An off-centre donor in a flat parabolic dot and a perpendicular magnetic field

The confinement has ω_x = 2 and ω_y = 2, and B = 1 lies along z. In effective atomic units and without spin, H = ½(p + A)² + 2(x − 0.5)² + 2y² − 1/r, with A = (−½y, ½x). Enclose E, the lowest level, in the 2D continuum.

Bounds, including intermediate ones, are rounded outwards (lower ones down, upper ones up), and each ε up to which W ≥ 0 is proved is rounded down. Gaps and percentages come from the printed numbers.

Expanded, H = H₀ − 1/r with H₀ = ½p² + 2.125r² − 2x + ½L_z + 0.5. Its normal modes have Ω⁴ − 9Ω² + 16 = 0, or Ω = 1.562 and 2.562. So its spectrum starts at E₀ ≈ 2.062.

By the diamagnetic inequality, 0.425(p + A)² − 1/r ≥ −2/0.85. The rest of H is at least 0.778, so E ≥ −1.575. Giving 0.39p² to the attraction puts its level n = 1/2 at −2/0.78. Then H₀ − 0.39p² has Ω⁴ − 2.37Ω² + 0.46923 = 0, or Ω = 0.4670 and 1.467; and a classical minimum of −39/274, so it's at least 0.824. Together, E ≥ −1.741. From above, the trial function e^(−λr) with n, m = 1/2, 0 has ⟨H⟩ = 0.5λ² − 2λ + 0.5 + 3.1875/λ², and λ = 2.4 gives E ≤ −0.866.

To prove E ≥ ε, show that H − ε has no negative eigenvalue. For a share t of the kinetic energy, write H − ε = [t(p² + λ²)/2 − 1/r] + W. The bracket is diagonal in the Sturmians, which are Coulomb functions with the common exponent λ and ⟨1/r⟩ = 1. Its entries are tλn − 1, with n = radial nodes + |m| + ½, so only the first few are negative. If W ≥ 0, then W ≥ WP(PWP)⁻¹PW for any projector P (Aronszajn), and with P on a few Sturmians that leaves a finite matrix. For one function φ, with w = ⟨s, Wφ⟩ on each Sturmian s, the determinant changes sign, so that one negative eigenvalue is lifted, if ⟨φ, Wφ⟩ + Σw²/(tλn − 1) < 0. Sturmians left out of a table have w = 0.

Take t = 0.54, λ = 3 and ε = −1.084. Then H₀ − 0.27p² has Ω⁴ − 4.41Ω² + 2.907 = 0, or Ω = 0.89821 and 1.8982; and a classical minimum of −27/682, so it's at least 1.3586. That is at least ε + tλ²/2 = 1.346, so W ≥ 0. For the single Sturmian φ with n, m = 1/2, 0, which L_z annihilates,
  Wφ = [0.69/r − 2.916 + 2.125r² − 2x]φ.
The table has each operator's element between s and φ at λ = 1. By scaling, w is their sum with the weights −2.916/3 = −0.972, 2.125/3³ ≈ 0.078704 and −2/3² ≈ −0.22222, plus 0.69 for s = φ.
s (n, m) | overlap | r² | x | w | tλn − 1 | w²/(tλn − 1)
1/2, 0 | 1/2 | 3/4 | 0 | 0.2630 | −0.19 | −0.3640
3/2, 0 | −1/2 | −9/4 | 0 | 0.3089 | 1.43 | 0.06673
3/2, 1 | 0 | 0 | 3√2/8 | −0.1178 | 1.43 | 0.009704
3/2, −1 | 0 | 0 | 3√2/8 | −0.1178 | 1.43 | 0.009704
5/2, 0 | 0 | 9/4 | 0 | 0.1771 | 3.05 | 0.01028
5/2, 1 | 0 | 0 | −√6/8 | 0.06804 | 3.05 | 0.0015
5/2, −1 | 0 | 0 | −√6/8 | 0.06804 | 3.05 | 0.0015
7/2, 0 | 0 | −3/4 | 0 | −0.05903 | 4.67 | 7.5e-4
The last column and ⟨φ, Wφ⟩ = 0.2630 add up to −8.3e-4 < 0. That lifts the bracket's only negative entry, so E ≥ −1.084.

Now P takes all Sturmians with n ≤ N. The upper bound is Rayleigh–Ritz's in the same shells, with its own λ, and both are checked in interval arithmetic.
N | functions | λ | t | lower | upper | gap/binding | seconds, given λ
1/2 | 1 | 2.8 | 0.595 | −1.076 | −0.86 | 0.070 | 0.02
3/2 | 4 | 4 | 0.338 | −1.053 | −0.995 | 0.019 | 0.03
5/2 | 9 | 5 | 0.2276 | −1.0441 | −1.0308 | 0.0043 | 0.03
9/2 | 25 | 4 | 0.3374 | −1.03837 | −1.03793 | 1.4e-4 | 0.04
13/2 | 49 | 4 | 0.3374 | −1.038173 | −1.0381554 | 5.7e-6 | 0.06
19/2 | 100 | 5 | 0.2272 | −1.03816196 | −1.03816155 | 1.3e-7 | 0.1
With E₀ ≈ 2.061552813, the binding energy obeys 3.09971436 ≤ E₀ − E ≤ 3.09971478, and relative gaps use its lower end. The earlier lower bounds fall short of the best upper one by 17% (diamagnetic inequality), 23% (shared kinetic energy) and 1.5% (one-function projection). For a host like InP (mass 0.08, permittivity 12.5) the energy unit is 13.9 meV, so this level lies about 43.1 meV below E₀ at 9.63 T.

Perturbation theory from −2 adds 83/64 at first order, and −0.7012 (|m| = 0) and −21/64 (|m| = 1) at second order. Its total, −1.732, is below the best lower bound by 22% of the binding energy.

Keeping only the lowest angular momenta, at N = 9/2 and the same λ, with t searched afresh:
max abs(m) | its weight in ψ at N = 19/2 (uncertified) | lower | upper
0 | 0.9732 | −1.054 | −0.93
1 | 0.0262 | −1.03868 | −1.0349
2 | 5.2e-4 | −1.03840 | −1.03785
3 | 1.1e-5 | −1.03838 | −1.03792

At N = 9/2 and λ = 4, a small t leaves more Sturmians with tλn < 1, and a large t makes W ≥ 0 fail sooner:
t | 1/(tλ) | W ≥ 0 is proved up to ε = | lower
0.03 | 8.33 | 1.789 | none found
0.08 | 3.13 | 1.334 | −1.0443
0.2 | 1.25 | 0.235 | −1.0394
0.3374 | 0.741 | −1.038 | −1.03837
0.63 | 0.397 | −3.846 | −3.85

The best Ritz function's moments (uncertified), with the first trial's in brackets, are ⟨1/r⟩ ≈ 4.51 (4.80), ⟨x²⟩ ≈ 0.135 (0.130), ⟨y²⟩ ≈ 0.113 (0.130), ⟨x⟩ ≈ 0.111 (0) and ⟨L_z⟩ ≈ −0.00694 (0).

Varying B:
B | E₀ | binding at least | at most
0.35 | 2.008 | 3.0717 | 3.0718
0.7 | 2.030 | 3.0835 | 3.0836
1 | 2.062 | 3.0997 | 3.0998
1.4 | 2.119 | 3.1292 | 3.1293

The lowest level of H + gx is concave in g, and its slope is the mean ⟨x⟩. So the chords between lower bounds at ±g and E ≤ −1.03816155 enclose that mean.
g | lower at g | lower at −g | mean ≥ | ≤
0.6 | −0.98288427 | −1.11762464 | 0.092 | 0.133
0.06 | −1.03161531 | −1.04494855 | 0.1091 | 0.1132
0.006 | −1.03749656 | −1.03882978 | 0.11083 | 0.11138